Temple and Lehmann bounds for a Song–Lin-type potential for charmonium in the s wave

In the continuum in three dimensions, H = −0.625∇² + V(r), in GeV and GeV⁻¹, for two quarks of mass 1.6, with V(r) = −0.6/√r + 0.5√r. Bound the lowest level E with ℓ = 0, using N-term polynomials in r times r e^(−0.7r) or in r² times r e^(−0.15r²) as reduced radial functions. Errors are relative to the kinetic energy.

Bounds are rounded outwards (lower ones down, upper ones up), and Temple's parameter ρ is rounded down. Errors and the gap come from the printed numbers.

Temple's bound, E ≥ ⟨H⟩ − σ²/(ρ − ⟨H⟩) with σ² = ⟨H²⟩ − ⟨H⟩², follows from (H − E)(H − ρ) ≥ 0. It needs a ρ above ⟨H⟩ and no higher than the rest of this sector's spectrum. Interval arithmetic shows V ≥ 1.1279 − 0.00784/sinh²(0.28r) − 1.2772781 sech²(0.28r). That Pöschl–Teller potential, a constant plus 0.625[α²s(s − 1)/sinh²(αr) − α²b(b + 1) sech²(αr)] with α = 0.28, s = 0.8 and b = 4.63, adds 0.625[−α²(b − s − 2n)²] to that constant for n nodes. It therefore has its second level at 1.1279 + 0.625[−(0.28·1.83)²] ≈ 0.9638, so take ρ = 0.96. For reference, node counting gives 0.51562191 < E < 0.51562192, with a kinetic energy near 0.290. The tables give the N-term Ritz upper bound, that state's variance and Temple bound, and Lehmann's lower bound. Brackets give errors from the middle of the node count's interval.

For u = r e^(−0.7r), Hu/u = 0.875/r − 0.6/√r − 0.30625 + 0.5√r. ⟨1/r⟩ = 0.7, ⟨1/√r⟩ = 3√35 √π/40 ≈ 0.7864484 and ⟨√r⟩ = 15√35 √π/112 ≈ 1.404372, so ⟨H⟩ ≈ 0.536567. The square is 0.765625/r² − 1.05/r^(3/2) − 0.1759375/r + 1.2425/√r − 0.5062109375 − 0.30625√r + 0.25r, so ⟨H²⟩ ≈ 0.7503 − 0.7707 − 0.1232 + 0.9772 − 0.5062 − 0.4301 + 0.5357 ≈ 0.4330 and σ² ≈ 0.1451. Temple subtracts 0.1451/0.4234 ≈ 0.3427.
With u normalized and ru added, the matrices of 1, H and H² are S ≈ [[1, 2.14286], [2.14286, 6.12245]], H ≈ [[0.536567, 1.13159], [1.13159, 4.16101]] and G ≈ [[0.433013, 0.374387], [0.374387, 3.592]]. From the unrounded entries, Ritz's equation is λ² − 1.69634λ + 0.622078 ≈ 0. Lehmann's bound, the best Temple bound in the span, is the root below ρ of det(G − ρH − λ(H − ρS)), here λ² − 7.75402λ + 3.65022 ≈ 0.
N | Ritz | its σ² | its Temple bound | Lehmann
1 | 0.537 (7.4%) | 0.1451 | 0.193 (111%) | 0.193 (111%)
2 | 0.537 (7.4%) | 0.126 | 0.239 (95%) | 0.503 (4.4%)
3 | 0.5196 (1.4%) | 0.0171 | 0.480 (12%) | 0.5124 (1.1%)
4 | 0.51579 (0.058%) | 0.000254 | 0.51521 (0.14%) | 0.51527 (0.12%)
6 | 0.515651 (0.010%) | 0.000155 | 0.51530 (0.11%) | 0.51543 (0.066%)
8 | 0.5156230 (0.00037%) | 0.000194 | 0.51518 (0.15%) | 0.51546 (0.056%)
At N = 8 (80 ms), the Ritz state's innermost 1% of probability carries 98% of σ², and its outermost 1% carries under 1%. The node count's ρ = 1.01 would take Lehmann's bound to 0.515529 (0.032%).

For u = r e^(−0.15r²), Hu/u = −0.6/√r + 0.5625 + 0.5√r − 0.05625r². ⟨1/√r⟩ ≈ 0.7569313, ⟨√r⟩ ≈ 1.401263 and ⟨r²⟩ = 5, so ⟨H⟩ ≈ 0.527723. The square is 0.36/r − 0.675/√r − 0.28359375 + 0.5625√r + 0.25r + 0.0675r^(3/2) − 0.06328125r² − 0.05625r^(5/2) + 0.0031640625r⁴, so ⟨H²⟩ ≈ 0.22249 − 0.51093 − 0.28359 + 0.78821 + 0.51503 + 0.21289 − 0.31641 − 0.45979 + 0.13184 ≈ 0.29974 and σ² ≈ 0.02125. Temple subtracts 0.02125/0.4323 ≈ 0.04916.
Adding r²u gives S ≈ [[1, 5], [5, 41.6667]], H ≈ [[0.527723, 2.66344], [2.66344, 31.8656]] and G ≈ [[0.299742, 1.52815], [1.52815, 29.0143]]. From the unrounded entries, Ritz's equation is λ² − 1.63318λ + 0.583338 ≈ 0. Lehmann's is λ² − 1.93749λ + 0.698226 ≈ 0.
N | Ritz | its σ² | its Temple bound | Lehmann
1 | 0.528 (4.3%) | 0.0213 | 0.478 (13%) | 0.478 (13%)
2 | 0.528 (4.3%) | 0.0213 | 0.478 (13%) | 0.478 (13%)
3 | 0.5185 (0.99%) | 0.0110 | 0.493 (7.8%) | 0.498 (6.1%)
4 | 0.51785 (0.77%) | 0.00967 | 0.495 (7.1%) | 0.498 (6.1%)
6 | 0.51649 (0.30%) | 0.00612 | 0.502 (4.7%) | 0.504 (4.0%)
8 | 0.516071 (0.15%) | 0.00443 | 0.5060 (3.3%) | 0.5072 (2.9%)
At N = 8 (0.1 s), the Ritz state's innermost 1% of probability carries 63% of σ², and its outermost 1% carries 3%.

With ρ = 0.96, the tables give at best 0.51546 ≤ E ≤ 0.5156230, a gap of 0.056%.